A Delsarte–Yudin test of a set of 3 × 3 product states as a ground state of 1/r² on ℂP³

N = 9 pure states of a system with 4 levels act as classical particles. Unit vectors x and y have the distance r = √(1 − |⟨x,y⟩|²). The energy E sums 1/r² over all 36 pairs, and E₀ is its minimum. The candidate is the products of one each of a qubit's 3 trine states and a qubit's 3 trine states.

Bounds are rounded outwards (lower ones down, upper ones up). Unlike other decimals, differences from a bound (also as percentages) use its printed value.

Squared overlaps multiply. Within the factors they are 1 (×1), 1/4 (×2); 1 (×1), 1/4 (×2).

With t = |⟨x,y⟩|², a pair has f(t) = 1/(1 − t). The zonal polynomials of ℂP³ are P₁ = (4t − 1)/3, P₂ = (15t² − 10t + 1)/6, P₃ = (56t³ − 63t² + 18t − 1)/10, … Decimals are calculated from unrounded values, and then rounded.
t | partners n | f | P₁ | P₂ | P₃
1/16 | 4 | 16/15 | −1/4 | 37/512 | −11/1024
1/4 | 4 | 4/3 | 0 | −3/32 | 7/160
So E/N = ½ Σ n f = 24/5. The candidate's structure factors S_k = 1 + Σ n P_k are S₁ = 0, S₂ = 117/128, S₃ = 1449/1280, so it's a 1-design. Any configuration's S_k are sums of squares, and for h = Σ c_k P_k,
2E/N = 9c₀ − h(1) + Σ n (f − h) + Σ_(k≥1) c_k S_k.
A bound needs h ≤ f and c₁, c₂, … ≥ 0.

Interpolating f at its own 1/16, 1/16, 1/4, 1/4 gives Newton coefficients 16/15, 256/225, 1024/675, 4096/2025, and h = 14492/10125 + (8476/4725) P₁ + (4096/3375) P₂ + (1024/2835) P₃. It proves E₀/N ≥ 4.0408, and misses the candidate by (c₂S₂ + c₃S₃)/2 ≈ 0.759.

With S₁ = 0 the 8 partners have the mean t = 5/32, so Jensen's inequality suggests a tangent there. At t = 5/32, f = 32/27 and f′ = 1024/729, so the tangent is h = 320/243 + (256/243) P₁. The slack f − h = (1024/729)(t − 5/32)²/(1 − t) is nonnegative on [0, 1). Hence E₀/N ≥ (9c₀ − h(1))/2 = (9 × 320/243 − 64/27)/2, and
4.7407 ≤ E₀/N ≤ 4.8000.

These bounds differ by 0.0593, which is 4.9% of the 1.20 saved over random positions. Of the slack, 44.4% comes from t = 1/16 and 55.6% from t = 1/4. The candidate is not a ground state: numerical descent reaches a verified E/N ≤ 4.7451, which is below the candidate's E/N by 0.0549, or 93% of the gap. So 4.7407 ≤ E₀/N ≤ 4.7451.